Five spins coupled to two boson modes

X and Z are Pauli matrices, a string is a product of them, and a₁ and a₂ annihilate bosons. Enclose the lowest eigenvalue E₀ of
  (a) H = −Z₁Z₄ − 3X₁ − 3X₂ − 2X₃ − 4X₄ − 3X₅ + a₁†a₁ + (a₁ + a₁†)(Z₂ + Z₃ + Z₄) + a₂†a₂ + (a₂ + a₂†)(−Z₃ + Z₅)
  (b) H = −2Z₁Z₄ − 2X₁ − X₂ − 2X₃ − 4X₄ − 2X₅ + 2a₁†a₁ + (a₁ + a₁†)(2Z₂ + 2Z₃ + Z₄) + 4a₂†a₂ + (a₂ + a₂†)(−Z₃ + 2Z₅)
  (c) H = −Z₁Z₄ − X₁ − 4X₂ − X₃ − 2X₄ − X₅ + a₁†a₁ + (a₁ + a₁†)(Z₂ + Z₃ + Z₄) + 4a₂†a₂ + (a₂ + a₂†)(Z₃ + Z₅)
  (d) H = −Z₁Z₄ − X₁ − 4X₂ − 2X₃ − 4X₄ − 2X₅ + 4a₁†a₁ + (a₁ + a₁†)(2Z₂ + 2Z₃ + 2Z₄) + a₂†a₂ + (a₂ + a₂†)(−Z₃ + Z₅)

Bounds are rounded outwards (lower ones down, upper ones up). Percentages come from the rounded numbers as printed.

(a) A mode of frequency ω that couples to a spin operator Q has ωa†a + (a + a†)Q = ω(a + Q/ω)†(a + Q/ω) − Q²/ω. The first term is nonnegative, and is dropped. Here Q²/ω is
  (Z₂ + Z₃ + Z₄)²/1 = 3 + 2Z₂Z₃ + 2Z₂Z₄ + 2Z₃Z₄, for a₁
  (−Z₃ + Z₅)²/1 = 2 − 2Z₃Z₅, for a₂
so H ≥ −5 + K, with K = −Z₁Z₄ − 3X₁ − 3X₂ − 2X₃ − 4X₄ − 3X₅ − 2Z₂Z₃ − 2Z₂Z₄ − 2Z₃Z₄ + 2Z₃Z₅. On any set of mutually anticommuting strings P, Σ⟨P⟩² ≤ 1, because the operator Σ⟨P⟩P has the mean Σ⟨P⟩² and squares to that same number. These inequalities can be added with weights. The weighted sets
  3 × {X₂, Z₂Z₃}
  3 × {Z₁Z₄, X₁}
  3 × {X₄, Z₂Z₄}
  2 × {X₃, Z₃Z₄}
  1 × {X₄, Z₃Z₄}
  3 × {X₅, Z₃Z₅}
add up to 3⟨Z₁Z₄⟩² + 3⟨X₁⟩² + 3⟨X₂⟩² + 2⟨X₃⟩² + 4⟨X₄⟩² + 3⟨X₅⟩² + 3⟨Z₂Z₃⟩² + 3⟨Z₂Z₄⟩² + 3⟨Z₃Z₄⟩² + 3⟨Z₃Z₅⟩² ≤ 15. By Cauchy–Schwarz, with each squared coupling divided by its coefficient in that sum,
  ⟨K⟩² ≤ 15·(1/3 + 9/3 + 9/3 + 4/2 + 16/4 + 9/3 + 4/3 + 4/3 + 4/3 + 4/3) = 310,
so E₀ ≥ −5 − √310 ≥ −22.6069.

For an upper bound, give the spins (⟨Z⟩, ⟨X⟩) = (0.28, 0.96), (0.8, 0.6), (0.96, 0.28), (0.8, 0.6), (−0.8, 0.6), so that ⟨Q⟩ is 2.56 for a₁ and −1.76 for a₂. A coherent state with a = −⟨Q⟩/ω adds −⟨Q⟩²/ω, and ⟨H⟩ = −0.28·0.8 − 3·0.96 − 3·0.6 − 2·0.28 − 4·0.6 − 3·0.6 − 6.5536 − 3.0976 = −19.3152.

Hence −22.6069 ≤ E₀ ≤ −19.3152, a gap of 17% of the trial energy's depth below the mean over all spin states with no bosons (at 0).

(b) Here Q²/ω is
  (2Z₂ + 2Z₃ + Z₄)²/2 = 9/2 + 4Z₂Z₃ + 2Z₂Z₄ + 2Z₃Z₄, for a₁
  (−Z₃ + 2Z₅)²/4 = 5/4 − Z₃Z₅, for a₂
so H ≥ −23/4 + K, with K = −2Z₁Z₄ − 2X₁ − X₂ − 2X₃ − 4X₄ − 2X₅ − 4Z₂Z₃ − 2Z₂Z₄ − 2Z₃Z₄ + Z₃Z₅. The weighted sets
  3 × {X₂, Z₂Z₃}
  6 × {X₃, Z₂Z₃}
  5 × {Z₁Z₄, X₁}
  5 × {X₄, Z₂Z₄}
  5 × {X₄, Z₃Z₄}
  4 × {X₅, Z₃Z₅}
add up to 5⟨Z₁Z₄⟩² + 5⟨X₁⟩² + 3⟨X₂⟩² + 6⟨X₃⟩² + 10⟨X₄⟩² + 4⟨X₅⟩² + 9⟨Z₂Z₃⟩² + 5⟨Z₂Z₄⟩² + 5⟨Z₃Z₄⟩² + 4⟨Z₃Z₅⟩² ≤ 28. By Cauchy–Schwarz,
  ⟨K⟩² ≤ 28·(4/5 + 4/5 + 1/3 + 4/6 + 16/10 + 4/4 + 16/9 + 4/5 + 4/5 + 1/4) = 11123/45,
so E₀ ≥ −21.4719.

For an upper bound, give the spins (⟨Z⟩, ⟨X⟩) = (−0.6, 0.8), (−1, 0), (−0.96, 0.28), (−0.8, 0.6), (0.8, 0.6), so that ⟨Q⟩ is −4.72 for a₁ and 2.56 for a₂. Then ⟨H⟩ = −2·(−0.6)·(−0.8) − 2·0.8 − 2·0.28 − 4·0.6 − 2·0.6 − 0.5·22.2784 − 0.25·6.5536 = −19.4976.

Hence −21.4719 ≤ E₀ ≤ −19.4976, a gap of 10% of the trial energy's depth below the mean over all spin states with no bosons (at 0).

(c) Here Q²/ω is
  (Z₂ + Z₃ + Z₄)²/1 = 3 + 2Z₂Z₃ + 2Z₂Z₄ + 2Z₃Z₄, for a₁
  (Z₃ + Z₅)²/4 = 1/2 + (1/2)Z₃Z₅, for a₂
so H ≥ −7/2 + K, with K = −Z₁Z₄ − X₁ − 4X₂ − X₃ − 2X₄ − X₅ − 2Z₂Z₃ − 2Z₂Z₄ − 2Z₃Z₄ − (1/2)Z₃Z₅. The weighted sets
  9 × {X₂, Z₂Z₃}
  4 × {Z₁Z₄, X₁}
  1 × {Z₁Z₄, X₄}
  7 × {X₂, Z₂Z₄}
  2 × {X₄, Z₂Z₄}
  4 × {X₃, Z₃Z₄}
  5 × {X₄, Z₃Z₄}
  3 × {X₅, Z₃Z₅}
add up to 5⟨Z₁Z₄⟩² + 4⟨X₁⟩² + 16⟨X₂⟩² + 4⟨X₃⟩² + 8⟨X₄⟩² + 3⟨X₅⟩² + 9⟨Z₂Z₃⟩² + 9⟨Z₂Z₄⟩² + 9⟨Z₃Z₄⟩² + 3⟨Z₃Z₅⟩² ≤ 35. By Cauchy–Schwarz,
  ⟨K⟩² ≤ 35·(1/5 + 1/4 + 16/16 + 1/4 + 4/8 + 1/3 + 4/9 + 4/9 + 4/9 + (1/4)/3) = 553/4,
so E₀ ≥ −7/2 − √553/2 ≥ −15.2580.

For an upper bound, give the spins (⟨Z⟩, ⟨X⟩) = (0.6, 0.8), (0.8, 0.6), (0.96, 0.28), (0.96, 0.28), (0.6, 0.8), so that ⟨Q⟩ is 2.72 for a₁ and 1.56 for a₂. Then ⟨H⟩ = −0.6·0.96 − 0.8 − 4·0.6 − 0.28 − 2·0.28 − 0.8 − 7.3984 − 0.25·2.4336 = −13.4228.

Hence −15.2580 ≤ E₀ ≤ −13.4228, a gap of 14% of the trial energy's depth below the mean over all spin states with no bosons (at 0).

(d) Here Q²/ω is
  (2Z₂ + 2Z₃ + 2Z₄)²/4 = 3 + 2Z₂Z₃ + 2Z₂Z₄ + 2Z₃Z₄, for a₁
  (−Z₃ + Z₅)²/1 = 2 − 2Z₃Z₅, for a₂
so H ≥ −5 + K, with K = −Z₁Z₄ − X₁ − 4X₂ − 2X₃ − 4X₄ − 2X₅ − 2Z₂Z₃ − 2Z₂Z₄ − 2Z₃Z₄ + 2Z₃Z₅. The weighted sets
  6 × {X₂, Z₂Z₃}
  2 × {Z₁Z₄, X₁}
  1 × {Z₁Z₄, X₄}
  2 × {X₂, Z₂Z₄}
  4 × {X₄, Z₂Z₄}
  2 × {X₃, Z₃Z₄}
  4 × {X₄, Z₃Z₄}
  2 × {X₃, Z₃Z₅}
  4 × {X₅, Z₃Z₅}
add up to 3⟨Z₁Z₄⟩² + 2⟨X₁⟩² + 8⟨X₂⟩² + 4⟨X₃⟩² + 9⟨X₄⟩² + 4⟨X₅⟩² + 6⟨Z₂Z₃⟩² + 6⟨Z₂Z₄⟩² + 6⟨Z₃Z₄⟩² + 6⟨Z₃Z₅⟩² ≤ 27. By Cauchy–Schwarz,
  ⟨K⟩² ≤ 27·(1/3 + 1/2 + 16/8 + 4/4 + 16/9 + 4/4 + 4/6 + 4/6 + 4/6 + 4/6) = 501/2,
so E₀ ≥ −5 − √1002/2 ≥ −20.8272.

For an upper bound, give the spins (⟨Z⟩, ⟨X⟩) = (0.6, 0.8), (0.8, 0.6), (0.96, 0.28), (0.8, 0.6), (−0.8, 0.6), so that ⟨Q⟩ is 5.12 for a₁ and −1.76 for a₂. Then ⟨H⟩ = −0.6·0.8 − 0.8 − 4·0.6 − 2·0.28 − 4·0.6 − 2·0.6 − 0.25·26.2144 − 3.0976 = −17.4912.

Hence −20.8272 ≤ E₀ ≤ −17.4912, a gap of 19% of the trial energy's depth below the mean over all spin states with no bosons (at 0).